Vibrational levels v = 0 to 3 of ²⁰⁹Bi⁷⁹Br

The ³Σ⁻ state of ²⁰⁹Bi⁷⁹Br, not rotating and with electron spin ignored, is modelled in cm⁻¹ on the whole line by

H = −0.4973 d²/dx² + V, V = 25020y² − 600y³ + 1200y⁴ + 1200y⁵ + 500y⁶, y = 1 − e⁻ˣ < 1.

Here x = 1.3(r − 2.612) for a bond length r in Å, and the reduced mass 57.285 u gives the kinetic coefficient K = 0.4973. V was fitted to CCSD(T)/def2-TZVPP energies from 2.39 to 2.93 Å (rms error 0.1 cm⁻¹ about its unrounded minimum) and made to keep a single well outside that range; the rounded numbers define H.

Enclose the eigenvalues E₀ < … < E₃. Could a single Morse curve have these 4 levels? All claims are about this model, not about experiment.

Bounds, including derived ones and any figure marked "at least", are rounded outwards (lower ones down, upper ones up). Unless stated otherwise, widths and differences come from the printed numbers.

A lower bound on E₃ from a trial function needs one on E₄ first. The Morse curve M = 25000(y − 0.0002)² − 1 lies under V, since V − M ≈ 0.999 + 10y + 20y² − 600y³ + 1200y⁴ + 1200y⁵ + 500y⁶ is never negative for y ≤ 1 (Sturm's theorem). Its levels, 222.9576(v + ½) − 0.4973(v + ½)² − 1, are lower bounds by the min–max principle: E₀ ≥ 110.3, E₁ ≥ 332.3, E₂ ≥ 553.2, E₃ ≥ 773.2 and E₄ ≥ 992.2.

As trial functions take φ_v = exp(−(223.95 − v)x − 224.5e⁻ˣ) L_v^(447.9 − 2v)(449e⁻ˣ), with L a Laguerre polynomial. They are the eigenfunctions of a Morse curve close to 25064(y − 0.000223)², and their mean energies ε and variances σ² are rational. Kato's inequalities, ε − σ²/(β − ε) ≤ E_v ≤ ε + σ²/(ε − α) for E_(v−1) ≤ α < ε < β ≤ E_(v+1), pass each level's best bound so far to its neighbour. Going down, the first step is 774.967512 − 0.58834/(992.2 − 774.967512) for E₃. Going up from E₀ ≤ 111.43665, the first step is 333.568585 + 0.25745/222.131935 for E₁.

v | ε | σ² | lower | upper
0 | 111.436647 | 0.1448 | 111.43599 | 111.43665
1 | 333.568585 | 0.25745 | 333.56742 | 333.56975
2 | 554.744862 | 0.28042 | 554.74358 | 554.74614
3 | 774.967512 | 0.58834 | 774.96480 | 774.97019

Lehmann's method uses all functions at once: if (H − λ)(H − 992.2) is negative on a j-dimensional space, at least j levels lie between λ and 992.2, and as at most 4 lie below that, E_(4−j) > λ. Take exp(−(220.95 + k)x − 224.5e⁻ˣ) for k = 0, …, N − 1, which span φ₀ to φ₃ at N = 4. With Ritz values from above, the widths, in parts per million of the fundamental (222.1 cm⁻¹), are as follows. The first row is the table above, and the others are taken before rounding. Only the first row's time includes optimizing the exponents.

functions | E₀ | E₁ | E₂ | E₃ | time
one each | 3.0 | 10 | 12 | 24 | 500 ms
N = 4 | 0.024 | 0.55 | 2.3 | 11 | 6 ms
N = 8 | <0.001 | <0.001 | <0.001 | 0.026 | 9 ms
N = 12 | <0.001 | <0.001 | <0.001 | <0.001 | 10 ms

Combining the same 4 functions divides the width by 130 for E₀, and by 2.2 for E₃. For v = 1, ε is provably below E_v (by 0.00013), so the mean alone would have been a false upper bound. The best of these enclosures for ²⁰⁹Bi⁷⁹Br, rounded outwards, are:

v | E_v | E_v − 2E_(v−1) + E_(v−2)
0 | [111.43608, 111.43609] | –
1 | [333.56871, 333.56872] | –
2 | [554.74477, 554.74478] | [−0.95659, −0.95655]
3 | [774.96640, 774.96641] | [−0.95445, −0.95441]

A Morse spectrum has equal second differences, so these levels are not one. Extrapolating it from the lowest three gives 3E₂ − 3E₁ + E₀ for v = 3. That lies in [774.96423, 774.96430], and is too low by at least 0.0021 cm⁻¹.

Gaps and ratios use the printed bounds unless stated. Intermediate decimals and uncertified values are each rounded from full precision.